Testing second-order perturbation theory for a Coulomb-plus-quadratic potential in three dimensions

(a) A particle in three dimensions has H = −∇² + V with V = r²/10 − 8/r (ħ²/2m = 1). E₀ is its lowest energy with angular momentum ℓ = 3. Let C be the energy through second order in P = r²/10. First order is too high and the second-order term is negative, which suggests E₀ ≥ C. Prove or refute this.
(b) As in (a), with V = r²/10 − 16/r.

Bounds are rounded outwards (lower ones down, upper ones up), and in the proof C is rounded towards E₀. Gaps and percentages come from the rounded numbers as printed.

(a) Writing ψ = r³Yf(r), with Y a spherical harmonic, makes f a radial function in 9 dimensions, with ∇²f = f″ + 8f′/r and weight r⁸.

Without P the state is φ = e^(−r), at energy −1. Averaging over the normalized φ², ⟨rⁿ⁺¹⟩/⟨rⁿ⟩ = (n + 9)/2, so ⟨r²⟩ = 45/2, ⟨r³⟩ = 495/4, ⟨r⁴⟩ = 1485/2 and ⟨r⁵⟩ = 19305/4. Then the first order is ⟨r²/10⟩ = 9/4. The correction gφ solves −∇²g + 2g′ = 9/4 − r²/10, and matching powers gives g = −r³/60 − r²/8. The second order is
  ⟨g(P − 9/4)⟩ = ⟨−r⁵/600 − r⁴/80 + 3r³/80 + 9r²/32⟩ = −1287/160 − 297/32 + 297/64 + 405/64 = −1017/160
so C = −1 + 9/4 − 1017/160 = −817/160 < −5.106.

For real W(r), integrating ‖f′ + Wf‖² by parts gives H = A†A + U, with A = d/dr + W and U = V + div W − W², where div W = W′ + 8W/r (it is enough to treat f that vanish near r = 0). As A†A ≥ 0, E₀ ≥ inf U, and a number lies under U if the difference can be written with no negative term. With W = a, U = r²/10 − a² + (8a − 8)/r, and inf U is largest near a = 1.49. For W = 3/2,
  div W = 12/r and W² = 9/4
  U = r²/10 − 9/4 + 4/r
  r(U + 1/20) = r³/10 − 11r/5 + 4 = (r − 8/3)²(r/10 + 119/240) + (3/80)(r − 32/9)² ≥ 0
so E₀ ≥ −1/20 = −0.05. That exceeds C, so the claim is true here.

Upper bound. The mean energy of any trial state is at least E₀. Take f = φ = r^(5/4) e^(−2r), so that f′/φ = 5/(4r) − 2. Averaging over the normalized φ², ⟨rⁿ⁺¹⟩/⟨rⁿ⟩ = (2n + 23)/8, so ⟨1/r²⟩ = 64/399, ⟨1/r⟩ = 8/21 and ⟨r²⟩ = 575/64. Then
  kinetic = ⟨4 − 5/r + 25/(16r²)⟩ = 4 − 40/21 + 100/399 = 312/133
  potential = ⟨r²/10 − 8/r⟩ = 115/128 − 64/21 = −5777/2688
and E₀ ≤ 312/133 − 5777/2688 = 1435/7296 < 0.197.

So −0.050 ≤ E₀ ≤ 0.197, a gap of 10% of the kinetic energy (2.40). Numerically (uncertified) E₀ ≈ 0.1873. On the same scale the lower bound misses it by 9.9%, and the upper by 0.40%. C ≈ −5.1063 lies below the numerical E₀ by 221% of that scale.

(b) Without P the state is φ = e^(−2r), at energy −4. Averaging over the normalized φ², ⟨rⁿ⁺¹⟩/⟨rⁿ⟩ = (n + 9)/4, so ⟨r²⟩ = 45/8, ⟨r³⟩ = 495/32, ⟨r⁴⟩ = 1485/32 and ⟨r⁵⟩ = 19305/128. Then the first order is ⟨r²/10⟩ = 9/16. The correction gφ solves −∇²g + 4g′ = 9/16 − r²/10, and matching powers gives g = −r³/120 − r²/32. The second order is
  ⟨g(P − 9/16)⟩ = ⟨−r⁵/1200 − r⁴/320 + 3r³/640 + 9r²/512⟩ = −1287/10240 − 297/2048 + 297/4096 + 405/4096 = −1017/10240
so C = −4 + 9/16 − 1017/10240 < −3.5368.

With W = kr + b + a/r, U = (1/10 − k²)r² − 2bkr − 2ak − b² + 9k + (−2ab + 8b − 16)/r + (7a − a²)/r², and inf U is largest near a = 0.0954, b = 1.84 and k = 0.152. For W = 3r/20 + 37/20 + 3/(32r),
  div W = 27/20 + 74/(5r) + 21/(32r²) and W² = 9r²/400 + 111r/200 + 5521/1600 + 111/(320r) + 9/(1024r²)
  U = 31r²/400 − 111r/200 − 3361/1600 − 99/(64r) + 663/(1024r²)
  r²(U + 88/25) = 31r⁴/400 − 111r³/200 + 2271r²/1600 − 99r/64 + 663/1024 = (31/400)(r² − 111r/31 + 21/8)² + (117/6200)(r − 31/13)² + 51/8320 ≥ 0
so E₀ ≥ −88/25 = −3.52. That exceeds C, so the claim is true here.

Upper bound. The state f = e^(−ar) has ⟨rⁿ⁺¹⟩/⟨rⁿ⟩ = (n + 9)/(2a), and kinetic energy a². So ⟨H⟩ = a² + 9/(4a²) − 4a, which has a minimum near a = 2.21, and a = 9/4 gives E₀ ≤ 81/16 + 4/9 − 9 = −503/144 < −3.4930.

So −3.5200 ≤ E₀ ≤ −3.4930, a gap of 0.56% of the kinetic energy (4.85). Numerically (uncertified) E₀ ≈ −3.50430. On the same scale the lower bound misses it by 0.32%, and the upper by 0.23%. C ≈ −3.53682 lies below the numerical E₀ by 0.67% of that scale.